TM gap above band 1 of a square photonic crystal of round rods, with plane group p4mm

Light in the plane of an infinite crystal obeys −∇²E = (2πν)² εE, for the field perpendicular to the plane, where ν is 1 over the vacuum wavelength. The cell is spanned by perpendicular vectors of length 1. With centres in fractional coordinates, ε = 16 in a disc of radius 0.18 centred at (1/2, 1/2); and ε = 1 elsewhere. Bound max ν₁(k) and min ν₂(k) over the Brillouin zone.

Bounds, including that on |k|, are rounded outwards (lower ones down, upper ones up). So are the percentages that bound gap/midgap, which come from the printed bounds on ν.

Wave vectors are listed in the reciprocal basis, so exp(2πi G·r) is periodic for integers G = (h, j), and |G|² = h² + j². The discs fill f = π×0.18² ≈ 0.1018 of the cell. So ε has mean 2.527 and Fourier coefficients 15 × f F S, where F = 2J₁(x)/x at x = 2π|G| × radius, and S is the mean of exp(−2πi G·r) over the centres. These are the first few, with each entry calculated from unrounded values:

G | G² | x | F | S | coefficient
(1, 0) | 1 | 1.13 | 0.848 | −1 | −1.295
(1, 1) | 2 | 1.60 | 0.713 | 1 | 1.088
(2, 0) | 4 | 2.26 | 0.483 | 1 | 0.738
(2, 1) | 5 | 2.53 | 0.387 | −1 | −0.591
(2, 2) | 8 | 3.20 | 0.164 | 1 | 0.250
(3, 0) | 9 | 3.39 | 0.107 | −1 | −0.164
(3, 1) | 10 | 3.58 | 0.059 | 1 | 0.090

Write [g] for a function's matrix in the kept plane waves. Ritz's method, with [ε], gives upper bounds. By Cauchy–Schwarz, multiplication by a positive g is at least the operator that is [1/g]⁻¹ on those waves and 0 on the rest. Apply that to g = c − ε, with a constant c > 16. The omitted waves then decouple and see ε = c. So replacing [ε] by c − [1/g]⁻¹ gives lower bounds, so long as each omitted wave has |k + G|² ≥ cν².

For example, at k = (1/2, 0) keep the two waves with |k + G|² = 0.25, the next having 1.25. The better standing wave puts 0.1018 + 0.0864 of its square in the discs, so its Ritz value is ν² ≈ 0.25/(0.1882×16 + 0.8118×1), and ν₁ ≤ 0.256. For ν = 0.205, c ≈ 29.74, and the replacement's larger eigenvalue is c − 1/(0.1882×0.072780 + 0.8118×0.034795) ≈ 5.899, at most |k|²/ν² ≈ 5.949. So ν₁ ≥ 0.205 there.

Symmetry and time reversal leave 1/8 of the zone, a triangle with corners Γ = (0, 0), X = (1/2, 0) and M = (1/2, 1/2). There |k| ≤ 0.7072, so c = (least omitted |G| − 0.7072)²/0.55², rounded down, serves up to ν = 0.55. Where a coarse search puts the edges:

waves | next G² | c | ν₁ at M | ν₂ at X | time
13 | 5 | 7.72 | ≤ 0.268, no lower bound | ≤ 0.435, no lower bound | 4 ms
45 | 16 | 35.8 | [0.2539, 0.2605] | [0.405, 0.418] | 10 ms
137 | 45 | 119 | [0.25929, 0.26019] | [0.4147, 0.4163] | 37 ms
349 | 113 | 325 | [0.25995, 0.26015] | [0.41574, 0.41609] | 0.4 s

With 349 waves, the symmetry points and corners have:

k | vacuum ν² | ν₁ | ν₂
Γ | 0, 1 (×4) | [0.000, 0.001] | [0.514, 0.515]
X | 1/4 (×2) | [0.226, 0.227] | [0.415, 0.417]
M | 1/2 (×4) | [0.259, 0.261] | [0.484, 0.486]

The quadratic form is convex in k. So on a triangle, the top Ritz value in the centre's lowest state is greatest at a corner, and bounds ν₁ from above. Five triangles give ν₁ ≤ 0.2700:

corners | its ν there
Γ, (1/4, 0), (1/4, 1/4) | 0.0292, 0.1507, 0.2112
(1/4, 0), X, (1/4, 1/4) | 0.1572, 0.2599, 0.1996
(1/4, 1/4), X, (1/2, 1/4) | 0.2174, 0.2373, 0.2553
(1/4, 1/4), (1/2, 1/4), (3/8, 3/8) | 0.2137, 0.2559, 0.2508
(3/8, 3/8), (1/2, 1/4), M | 0.2523, 0.2498, 0.2700

For ν₂, take the lower-bound form, replace it by its tangent in k at the centre, and add a large penalty, of rank one, on its own lowest state there. The least eigenvalue is then at most ν₂², and concave in k, so it's least at a corner. Five triangles give ν₂ ≥ 0.3872:

corners | its ν there
Γ, (1/4, 0), (1/4, 1/4) | 0.4909, 0.4506, 0.4436
(1/4, 0), (3/8, 1/8), (1/4, 1/4) | 0.4475, 0.4306, 0.4540
(1/4, 0), X, (3/8, 1/8) | 0.4421, 0.3935, 0.4324
(1/4, 1/4), X, (1/2, 1/4) | 0.4384, 0.3872, 0.4370
(1/4, 1/4), (1/2, 1/4), M | 0.4280, 0.4390, 0.4669

Now bisect the worst cell repeatedly, each half keeping its parent's bound if that is better.

triangles | max ν₁ ≤ | min ν₂ ≥ | gap/midgap ≥ | time
1 + 1 | 0.3457 | 0.3626 | 4.7% | 0.1 s
5 + 5 | 0.2700 | 0.3872 | 35.6% | 0.6 s
20 + 20 | 0.2602 | 0.4155 | 45.9% | 2.6 s
20 + 80 | 0.2602 | 0.4157 | 46.0% | 8.8 s

So 0.2602 < ν < 0.4157 has no TM mode. Conversely ν₁ ≥ 0.25995 at M and ν₂ ≤ 0.41609 at X, which encloses both edges and limits the ratio to 46.2%. Before rounding, the cutoff's uncertainty in those two levels makes up nearly all of the enclosures' combined width. Those two Ritz states hold 94% and 49% of their electric energy where ε = 16.

TE modes fill this gap: band 1 runs from 0 at Γ to above 0.484 at M.

With 145 waves and other sizes:

radius | max ν₁ | min ν₂
0.15 | [0.288, 0.291] | [0.455, 0.457]
0.17 | [0.267, 0.270] | [0.428, 0.431]
0.19 | [0.251, 0.253] | [0.399, 0.402]
0.21 | [0.237, 0.239] | [0.370, 0.373]

Raising ε anywhere lowers every frequency, so 0.291 < ν < 0.37 stays free of TM modes even if each radius errs independently by up to 0.03.